Energy bounds for the spin-½ XX chain with bonds from the substitution A → AB, B → BAA

An infinite chain has spins Sₙ of length ½ (ħ = 1). A bond of type A adds 0.5 (SˣₙSˣₙ₊₁ + SʸₙSʸₙ₊₁) to H, and one of type B adds SˣₙSˣₙ₊₁ + SʸₙSʸₙ₊₁. The letters are those of the infinite word that A → AB, B → BAA generates. Bound the ground-state energy per site, e.

Bounds are rounded outwards (lower ones down, upper ones up). Gaps come from the printed bounds.

The word begins ABBAABAAABABBAAABABABBAA. The letter counts transform by [[1, 2], [1, 1]], with leading eigenvalue 1 + √2, so A and B have frequencies 2 − √2 and −1 + √2. Counting longer words in the substituted ones gives theirs likewise. Share each term equally among the windows of three spins that hold it. H is the sum of the windows' operators, so e is at least the mean of their lowest levels.

bonds | frequency | operator | lowest level
AA | (2 − √2)/2 | 0.25 (Sˣ₁Sˣ₂ + Sʸ₁Sʸ₂) + 0.25 (Sˣ₂Sˣ₃ + Sʸ₂Sʸ₃) | −√2/8 ≈ −0.1768
AB | (2 − √2)/2 | 0.25 (Sˣ₁Sˣ₂ + Sʸ₁Sʸ₂) + 0.5 (Sˣ₂Sˣ₃ + Sʸ₂Sʸ₃) | −√5/8 ≈ −0.2795
BA | (2 − √2)/2 | 0.5 (Sˣ₁Sˣ₂ + Sʸ₁Sʸ₂) + 0.25 (Sˣ₂Sˣ₃ + Sʸ₂Sʸ₃) | −√5/8 ≈ −0.2795
BB | (−4 + 3√2)/2 | 0.5 (Sˣ₁Sˣ₂ + Sʸ₁Sʸ₂) + 0.5 (Sˣ₂Sˣ₃ + Sʸ₂Sʸ₃) | −√2/4 ≈ −0.3536

So e ≥ −0.2585.

On four spins equal shares give −0.2681. Shares may depend on the word, if they still add up along the chain. These optimized and rounded ones do better:

bonds | frequency | operator | lowest level
AAA | (−4 + 3√2)/2 | 0.1 (Sˣ₁Sˣ₂ + Sʸ₁Sʸ₂) + 0.3 (Sˣ₂Sˣ₃ + Sʸ₂Sʸ₃) + 0.1 (Sˣ₃Sˣ₄ + Sʸ₃Sʸ₄) | −√13/20 ≈ −0.1803
AAB | 3 − 2√2 | 0.1 (Sˣ₁Sˣ₂ + Sʸ₁Sʸ₂) + 0.2 (Sˣ₂Sˣ₃ + Sʸ₂Sʸ₃) + 0.1 (Sˣ₃Sˣ₄ + Sʸ₃Sʸ₄) | −√2/10 ≈ −0.1414
ABA | 3 − 2√2 | 0.2 (Sˣ₁Sˣ₂ + Sʸ₁Sʸ₂) + 0.8 (Sˣ₂Sˣ₃ + Sʸ₂Sʸ₃) + 0.2 (Sˣ₃Sˣ₄ + Sʸ₃Sʸ₄) | −√5/5 ≈ −0.4472
ABB | (−4 + 3√2)/2 | 0.2 (Sˣ₁Sˣ₂ + Sʸ₁Sʸ₂) + 0.5 (Sˣ₂Sˣ₃ + Sʸ₂Sʸ₃) + 0.4 (Sˣ₃Sˣ₄ + Sʸ₃Sʸ₄) | −√61/20 ≈ −0.3905
BAA | 3 − 2√2 | 0.1 (Sˣ₁Sˣ₂ + Sʸ₁Sʸ₂) + 0.2 (Sˣ₂Sˣ₃ + Sʸ₂Sʸ₃) + 0.1 (Sˣ₃Sˣ₄ + Sʸ₃Sʸ₄) | −√2/10 ≈ −0.1414
BAB | (−4 + 3√2)/2 | 0.1 (Sˣ₁Sˣ₂ + Sʸ₁Sʸ₂) + 0.1 (Sˣ₂Sˣ₃ + Sʸ₂Sʸ₃) + 0.1 (Sˣ₃Sˣ₄ + Sʸ₃Sʸ₄) | −√5/20 ≈ −0.1118
BBA | (−4 + 3√2)/2 | 0.4 (Sˣ₁Sˣ₂ + Sʸ₁Sʸ₂) + 0.5 (Sˣ₂Sˣ₃ + Sʸ₂Sʸ₃) + 0.2 (Sˣ₃Sˣ₄ + Sʸ₃Sʸ₄) | −√61/20 ≈ −0.3905

So e ≥ −0.2555.

On five spins equal shares give −0.2493. These optimized and rounded ones do better:

bonds | frequency | operator | lowest level
AAAB | (−4 + 3√2)/2 | 0.1 (Sˣ₁Sˣ₂ + Sʸ₁Sʸ₂) + 0.2 (Sˣ₂Sˣ₃ + Sʸ₂Sʸ₃) + 0.14 (Sˣ₃Sˣ₄ + Sʸ₃Sʸ₄) + 0.08 (Sˣ₄Sˣ₅ + Sʸ₄Sʸ₅) | −0.1742
AABA | (−4 + 3√2)/2 | 0.12 (Sˣ₁Sˣ₂ + Sʸ₁Sʸ₂) + 0.26 (Sˣ₂Sˣ₃ + Sʸ₂Sʸ₃) + 0.56 (Sˣ₃Sˣ₄ + Sʸ₃Sʸ₄) + 0.16 (Sˣ₄Sˣ₅ + Sʸ₄Sʸ₅) | −0.3821
AABB | (10 − 7√2)/2 | 0.12 (Sˣ₁Sˣ₂ + Sʸ₁Sʸ₂) + 0.24 (Sˣ₂Sˣ₃ + Sʸ₂Sʸ₃) + 0.36 (Sˣ₃Sˣ₄ + Sʸ₃Sʸ₄) + 0.26 (Sˣ₄Sˣ₅ + Sʸ₄Sʸ₅) | −0.3291
ABAA | (10 − 7√2)/2 | 0.08 (Sˣ₁Sˣ₂ + Sʸ₁Sʸ₂) + 0.34 (Sˣ₂Sˣ₃ + Sʸ₂Sʸ₃) + 0.2 (Sˣ₃Sˣ₄ + Sʸ₃Sʸ₄) + 0.1 (Sˣ₄Sˣ₅ + Sʸ₄Sʸ₅) | −0.2494
ABAB | (−4 + 3√2)/2 | 0.08 (Sˣ₁Sˣ₂ + Sʸ₁Sʸ₂) + 0.2 (Sˣ₂Sˣ₃ + Sʸ₂Sʸ₃) + 0.08 (Sˣ₃Sˣ₄ + Sʸ₃Sʸ₄) + 0.04 (Sˣ₄Sˣ₅ + Sʸ₄Sʸ₅) | −0.1377
ABBA | (−4 + 3√2)/2 | 0.1 (Sˣ₁Sˣ₂ + Sʸ₁Sʸ₂) + 0.34 (Sˣ₂Sˣ₃ + Sʸ₂Sʸ₃) + 0.36 (Sˣ₃Sˣ₄ + Sʸ₃Sʸ₄) + 0.12 (Sˣ₄Sˣ₅ + Sʸ₄Sʸ₅) | −0.3086
BAAA | (−4 + 3√2)/2 | 0.02 (Sˣ₁Sˣ₂ + Sʸ₁Sʸ₂) + 0.04 (Sˣ₂Sˣ₃ + Sʸ₂Sʸ₃) + 0.08 (Sˣ₃Sˣ₄ + Sʸ₃Sʸ₄) + 0.02 (Sˣ₄Sˣ₅ + Sʸ₄Sʸ₅) | −(1 + √21)/100 ≈ −0.0558
BAAB | (10 − 7√2)/2 | 0.02 (Sˣ₁Sˣ₂ + Sʸ₁Sʸ₂) + 0.02 (Sˣ₂Sˣ₃ + Sʸ₂Sʸ₃) + 0.06 (Sˣ₃Sˣ₄ + Sʸ₃Sʸ₄) + 0.08 (Sˣ₄Sˣ₅ + Sʸ₄Sʸ₅) | −0.0631
BABA | (10 − 7√2)/2 | 0.16 (Sˣ₁Sˣ₂ + Sʸ₁Sʸ₂) + 0.18 (Sˣ₂Sˣ₃ + Sʸ₂Sʸ₃) + 0.6 (Sˣ₃Sˣ₄ + Sʸ₃Sʸ₄) + 0.16 (Sˣ₄Sˣ₅ + Sʸ₄Sʸ₅) | −(8 + √1045)/100 ≈ −0.4033
BABB | −7 + 5√2 | 0.16 (Sˣ₁Sˣ₂ + Sʸ₁Sʸ₂) + 0.16 (Sˣ₂Sˣ₃ + Sʸ₂Sʸ₃) + 0.4 (Sˣ₃Sˣ₄ + Sʸ₃Sʸ₄) + 0.26 (Sˣ₄Sˣ₅ + Sʸ₄Sʸ₅) | −0.3364
BBAA | (−4 + 3√2)/2 | 0.22 (Sˣ₁Sˣ₂ + Sʸ₁Sʸ₂) + 0.36 (Sˣ₂Sˣ₃ + Sʸ₂Sʸ₃) + 0.24 (Sˣ₃Sˣ₄ + Sʸ₃Sʸ₄) + 0.1 (Sˣ₄Sˣ₅ + Sʸ₄Sʸ₅) | −0.3085

So e ≥ −0.2423.

From above, cut the chain into blocks in symmetrized ground states, so that cut bonds average to zero. For example, open blocks have ground energies −0.250 for A, −0.500 for B, −0.559 for AAA, −0.791 for AAB, −0.707 for ABA, −0.901 for ABB and −1.031 for BAB. Optimized cuts give e ≤ −0.194 for blocks of up to 2 spins, −0.218 for 4, −0.223 for 6, −0.226 for 8, −0.228 for 10, −0.229 for 12 and −0.229 for 14. With up to six, the main blocks are BABBA (25% of the spins), BBAAB (18%) and BBAA (15%). After 8 substitutions A and B become blocks of 985 and 1393 spins that tile the chain with the frequencies of A and B. On them, matrix-product states of bond dimension 16 have energies of at most −230.06 and −325.39, so the mean energy over the mean length gives e ≤ −0.2335.

In the optimized lower bounds below, each window may pass to the next any operator on their common spins, which can beat the shares printed above. A gap is the distance to −0.2335, as a fraction of |e| ≈ 0.2335.

spins | words | equal shares | gap | optimized | gap | time
3 | 4 | −0.2585 | 11% | −0.2585 | 11% | 0.1 s
4 | 7 | −0.2681 | 15% | −0.255 | 9.2% | 0.4 s
5 | 11 | −0.2493 | 6.8% | −0.2416 | 3.5% | 1 s
6 | 15 | −0.253 | 8.4% | −0.2412 | 3.3% | 4 s

Hence −0.2412 ≤ e ≤ −0.2335. The lower bound comes from the optimized windows of six spins in this table, by a separate certificate that is not printed.